Finite-size gap criteria for a 6-state chain with a matrix-product ground state

On an infinite chain with the states |0⟩, |1⟩, |2⟩, |3⟩, |4⟩, |5⟩, Ω has amplitudes ⋯A(s₁)A(s₂)⋯, where
A(0) = [[0,0,0], [1,0,0], [0,−2,0]]
A(1) = [[0,0,0], [0,0,0], [1,0,0]]
A(2) = [[0,2,0], [0,0,0], [0,0,0]]
A(3) = [[2,0,0], [0,−1,0], [0,0,1]]
A(4) = [[1,0,0], [0,0,0], [0,0,1]]
A(5) = [[0,0,2], [0,0,0], [0,0,0]]
In H = Σhᵢ, each h projects 2 adjacent sites on the kernel of their density matrix in Ω. Bound the bulk gap Δ.

All bounds are rounded outwards (lower ones down, upper ones up). The percentage width comes from the printed bounds, as does the percentage after “at least”, which is rounded down.

The entries of A(s₁)A(s₂) give the 2-site states that occur in Ω:
(1,1): 2|20⟩ + 4|33⟩ + 2|34⟩ + 2|43⟩ + |44⟩ + 2|51⟩
(1,2): −2|23⟩ + 4|32⟩ + 2|42⟩ − 4|50⟩
(1,3): 4|35⟩ + 2|45⟩ + 2|53⟩ + 2|54⟩
(2,1): 2|03⟩ + |04⟩ − |30⟩
(2,2): 2|02⟩ + |33⟩
(2,3): 2|05⟩
(3,1): −2|00⟩ + 2|13⟩ + |14⟩ + |31⟩ + |41⟩
(3,2): 2|03⟩ + 2|12⟩ − 2|30⟩ − 2|40⟩
(3,3): 2|15⟩ + |33⟩ + |34⟩ + |43⟩ + |44⟩
They span 9 of 36 dimensions. Products of length 2 span all 3×3 matrices and 3 sites have exactly 9 zero-energy states. So on any longer stretch those differ only by their end indices, and Ω is the infinite chain's only one. The range of h is the orthogonal complement, spanned by these vectors:
|01⟩; |10⟩; |11⟩; |21⟩; |22⟩; |24⟩; |25⟩; |52⟩; |55⟩
|00⟩ + |13⟩; |14⟩ − |31⟩; |14⟩ − |41⟩; |00⟩ + |31⟩ + |41⟩
|20⟩ − |51⟩; |34⟩ − |43⟩; |15⟩ + |20⟩ − |34⟩ − |43⟩ + |51⟩; |15⟩ + |20⟩ − 2|44⟩; |02⟩ + |20⟩ − 2|33⟩ + |34⟩ + |43⟩ + |51⟩
|12⟩ + |40⟩; |03⟩ − |04⟩ + |30⟩; |04⟩ + |12⟩ + |30⟩
|23⟩ + |42⟩; |32⟩ + |50⟩; |23⟩ + |32⟩ − |42⟩
|45⟩ − |53⟩; |45⟩ − |54⟩; |35⟩ − |53⟩ − |54⟩

H² is H plus anticommutators, and only those of overlapping terms can be negative. Projectors obey {h₁,h₂} ≥ −c(h₁ + h₂), where c² is the largest eigenvalue x < 1 of h₁h₂. Its distinct blocks with such an x above 0:
On the 15 states connected to |000⟩ h₁ and h₂ have ranks 12 and 12; (x − 1)⁹(9075x² − 4390x + 272) = 0; x = 0.411
On the 8 states connected to |001⟩ h₁ and h₂ have ranks 7 and 7; (121x − 9)(x − 1)⁶ = 0; x = 9/121
On the 32 states connected to |002⟩ h₁ and h₂ have ranks 22 and 23; x = 0.482
On the 26 states connected to |003⟩ h₁ and h₂ have ranks 19 and 19; x = 0.485
On the 37 states connected to |005⟩ h₁ and h₂ have ranks 25 and 25; x = 0.509
On the 25 states connected to |022⟩ h₁ and h₂ have ranks 19 and 18; x = 0.388
On the 25 states connected to |025⟩ h₁ and h₂ have ranks 19 and 18; x = 0.400
On the 7 states connected to |035⟩ h₁ and h₂ have ranks 3 and 4; (x − 1)(105x² − 59x + 2) = 0; x = 0.526
On the 7 states connected to |235⟩ h₁ and h₂ have ranks 6 and 5; (35x − 16)(x − 1)⁴ = 0; x = 16/35
On the 6 states connected to |352⟩ h₁ and h₂ have ranks 5 and 5; (70x − 9)(x − 1)⁴ = 0; x = 9/70
On the 6 states connected to |355⟩ h₁ and h₂ have ranks 5 and 5; (49x − 9)(x − 1)⁴ = 0; x = 9/49
So c ≤ 0.726: H² ≥ (1 − 2c)H has coefficient −0.452 and fails.

Finite-size criteria. Let εₘ be the least nonzero level of m consecutive terms. Here ε₃ ≥ 0.2146, so for weights wⱼ the translates of (Σwⱼhⱼ)² sum to at least ε₃(Σwⱼ)²H/3, by Cauchy–Schwarz. That sum counts the products of terms n apart with weight qₙ = Σwⱼwⱼ₊ₙ. Compared with q₁H², it lacks only products of commuting terms, which are ≥ 0, and h² = h bounds its excess.
Knabe's flat weights: w = (1, 1, 1), q = (3, 2, 1), so 2H² + H ≥ (3²/3)·0.2146H, which is empty unless ε₃ > 1/3.
Gosset and Mozgunov's j(m + 1 − j): w = (3, 4, 3), q = (34, 24, 9), so 24H² + 10H ≥ (10²/3)·0.2146H, which is empty unless ε₃ > 3/10.

The transfer map E(X) = ΣA(s)XA(s)ᵀ is [[5,4,4], [1,1,0], [1,4,2]] on X₁₁,X₂₂,X₃₃, [[−2,0], [−2,−1]] on X₁₂,X₂₃ (likewise transposed) and 3 on X₁₃ (likewise transposed). From (x + 2)²(x + 1)²(x − 3)²(x − 7)(x² − x + 2) = 0 its top eigenvalue is λ = 7, with left eigenvector L = diag(5, 6, 4) and right R = diag(6, 1, 2). The next in modulus is 3, so the correlation length is 1.18.

One site has density matrix [[26,0,0,0,0,0], [0,12,0,0,0,0], [0,0,10,0,0,0], [0,0,0,67,34,0], [0,0,0,34,19,0], [0,0,0,0,0,20]]/154. A single mode Σₓe^(ikx)(Oₓ − ⟨O⟩)Ω is orthogonal to Ω, so Δ is at most its energy f/S, where f and S are the Fourier sums over all x of ⟨O₀†HOₓ⟩ and of the connected Cₓ = ⟨O₀†Oₓ⟩. The 9 best distinct bounds from the |s⟩⟨t| (all of these have ⟨O⟩ = 0), with k the best multiple of π/2 or π/3 for each O:
O | C₀, C₁, C₂ | f | k | S | Δ ≤
|0⟩⟨1| | 6/77, 0, 0 | 0.0528 + (32/2695) cos k | π | 6/77 | 0.526
|0⟩⟨3| | 67/154, −2/49, 8/343 | 0.3420 + 0.08826 cos k | π | 0.5874 | 0.432
|0⟩⟨4| | 19/154, 0, 24/3773 | 0.103 + (9/245) cos k | π | 111/770 | 0.460
|3⟩⟨0| | 13/77, −2/49, 8/343 | 0.1934 + (52/20237) cos k | π | 53/165 | 0.595
|3⟩⟨1| | 6/77, 12/539, 36/3773 | 0.0884 + 0.00256 cos k | 0 | 12/77 | 0.584
|3⟩⟨5| | 10/77, 20/539, 60/3773 | 0.1445 + 0.004268 cos k | 0 | 20/77 | 0.573
|5⟩⟨2| | 5/77, 0, 0 | 0.05666 + (50/3773) cos k | π | 5/77 | 0.669
|5⟩⟨3| | 67/154, 20/539, 60/3773 | 0.4728 − 0.1634 cos k | 0 | 87/154 | 0.548
|5⟩⟨4| | 19/154, 10/539, 30/3773 | 0.1425 − 0.02447 cos k | 0 | 29/154 | 0.627
Optimizing a plane wave of one tensor B that replaces the A's on 1, 2 sites (45, 270 parameters, 0.2 s) gives Δ ≤ 0.173, 0.1681 at k = π.

The lower bounds from each length follow, but no length makes a finite-size criterion positive. A semidefinite program also finds a γ for which H² − γH splits into positive m-term pieces and positive distant products, so Δ ≥ γ.
m | largest matrix | εₘ ≥ | unknowns in the program | γ | seconds
2 | 37 | 0.2749 | 52 | fails (≈ −0.041) | 0.08
3 | 192 | 0.2146 | 2254 | 0.1592 | 8

So 0.1592 ≤ Δ ≤ 0.1681, a width of 5.3% of the upper bound. The level ε₃ exceeds Δ by at least 27%.